Quantum bond vibrations in a C₁₆H₁₄ skeleton with two six-membered rings

In a Su–Schrieffer–Heeger model without Coulomb terms, 16 π electrons in all, each of spin ½, move on 16 carbon atoms, bonded along 1–2–3–4–5–6–7–8–9–10–11–12, 5–10, 7–16–15–14–13–8. The one-electron matrix h has −t on each of the 17 bonds, and each t is the coordinate of its own untruncated oscillator, with the potential (t − 1)²/κ and the quantum ω. In units of an unstrained bond's hopping, κ = 0.5 and ω = 0.1. Enclose the ground energy E, counted from the free oscillators' zero-point energy.

Bounds are rounded outwards (lower ones down, upper ones up), and both terms of a bond's energy are rounded so as to lower it. The tables' gaps come from the printed numbers.

At t = 1, det(x + h) = (x − 1)(x + 1)(x¹⁴ − 16x¹² + 98x¹⁰ − 293x⁸ + 448x⁶ − 330x⁴ + 96x² − 9). The occupied Hückel levels are −2.395, −1.941, −1.636, −1.365, −1.211, −1.000, −0.553, −0.432, which before rounding give −21.064. A Lewis structure that doubles 1–2, 3–4, 5–6, 7–16, 8–13, 9–10, 11–12, 14–15, at t = 1.5, gives E ≤ −8·2.5 = −20.

At any geometry the electrons' energy is at least −tr|X|, with X = h − μ, and tr|X| ≤ tr(A + XA⁻¹X)/2 for every matrix A > 0. That is quadratic in the t's, so H lies above a set of softened harmonic oscillators. For μ = 0 and a diagonal A, each atom adds −A/2. A bond gains −ct², with c the mean of 1/A on its two atoms, and its ground energy is −c/(1 − κc) + (ω/2)(√(1 − κc) − 1).
A = 2, as in McClelland's bound, gives E ≥ −16·1 − 17(0.6667 + 0.0067) = −27.4478. Better, take A = 1.4 on the two atoms with one bond, 1.9 on the ten atoms with two bonds and 2.3 on the four atoms with three bonds:
two bonds of type 1–2: c = 165/266, 1 − κc = 367/532, energy −0.8992 − 0.0085
five bonds of type 2–2: c = 10/19, 1 − κc = 14/19, energy −0.7143 − 0.0071
eight bonds of type 2–3: c = 210/437, 1 − κc = 332/437, energy −0.6326 − 0.0065
two bonds of type 3–3: c = 10/23, 1 − κc = 18/23, energy −0.5556 − 0.0058
So E ≥ −(2·1.4 + 10·1.9 + 4·2.3)/2 − 2·0.9077 − 5·0.7214 − 8·0.6391 − 2·0.5614 = −27.158.

From above, relaxing the bonds to t = 1 + κp, with p the bond order, moves the levels to −3.08, −2.51, −2.17, −1.81, −1.59, −1.35, −0.82, −0.68, at an elastic cost of 3.488. From the unrounded levels, that determinant gives E ≤ −24.522, and mixing in states with one phonon and one electron–hole pair gives E ≤ −24.561 (40 ms). The unrounded levels' HOMO–LUMO gap goes from 0.864 to 1.352. The tables give upper minus lower bound relative to the upper bound's gain over Hückel, here 3.497. The choice A = |X|, with μ at the Fermi level, makes the inequality exact at one geometry. At the relaxed one its diagonal is 1.32, 1.82, 1.69, 1.68, 2.02, 1.63, 2.06, 2.05, 1.65, 2.00, 1.79, 1.36, 1.71, 1.76, 1.76, 1.70. The first two rows are worked above, and each later bound is a separate certificate with a full matrix A.
A | E ≥ | gap
a number | −27.4478 | 83%
by number of bonds | −27.158 | 74%
|X| with every t ≈ 1.31 | −24.835 | 7.8%
|X| at the relaxed geometry | −24.690 | 3.7%
optimized (10 ms) | −24.689 | 3.7%

At the relaxed geometry the comparison potential touches the true one and is convex, so for classical nuclei that geometry is the global minimum (to 10⁻⁶ in energy). The optimized A leaves frequencies of 0.71 to 0.88 times ω. Against the determinant it loses 0.167, 0.75% of that in the potential's minimum and 99.25% in zero-point energy, while the phonon admixture gains 0.039. Uncertified:
bonds | Hückel p | relaxed t | mean t in the lower bound
1–2 | 0.87 | 1.45 | 1.45
2–3 | 0.48 | 1.21 | 1.21
3–4 | 0.79 | 1.42 | 1.41
4–5 | 0.45 | 1.20 | 1.20
5–6 | 0.66 | 1.34 | 1.34
5–10 | 0.49 | 1.25 | 1.25
6–7 | 0.57 | 1.28 | 1.28
7–8 | 0.51 | 1.26 | 1.26
7–16 | 0.55 | 1.27 | 1.27
8–9, 8–13 | 0.56 | 1.27 | 1.27
9–10 | 0.67 | 1.35 | 1.35
10–11 | 0.42 | 1.18 | 1.19
11–12 | 0.90 | 1.46 | 1.46
13–14, 15–16 | 0.72 | 1.37 | 1.37
14–15 | 0.60 | 1.29 | 1.29

one change | range of relaxed t | E ≥, relaxed A | E ≥, optimized A | E ≤ | gap
ω = 0.03 | as above | −24.573 | −24.573 | −24.534 | 1.1%
ω = 0.3 | as above | −25.024 | −25.013 | −24.629 | 11%
ω = 0.5 | as above | −25.358 | −25.328 | −24.687 | 18%
ω = 1 | as above | −26.192 | −26.086 | −24.804 | 34%
κ = 0.1 | 1.04 to 1.09 | −21.791 | −21.791 | −21.760 | 4.5%
κ = 0.2 | 1.08 to 1.18 | −22.516 | −22.516 | −22.458 | 4.2%
κ = 0.3 | 1.12 to 1.28 | −23.241 | −23.240 | −23.157 | 4.0%
κ = 1.2 | 1.37 to 2.14 | −29.774 | −29.771 | −29.524 | 2.9%
κ = 1.5 | 1.43 to 2.44 | −31.965 | −31.961 | −31.675 | 2.7%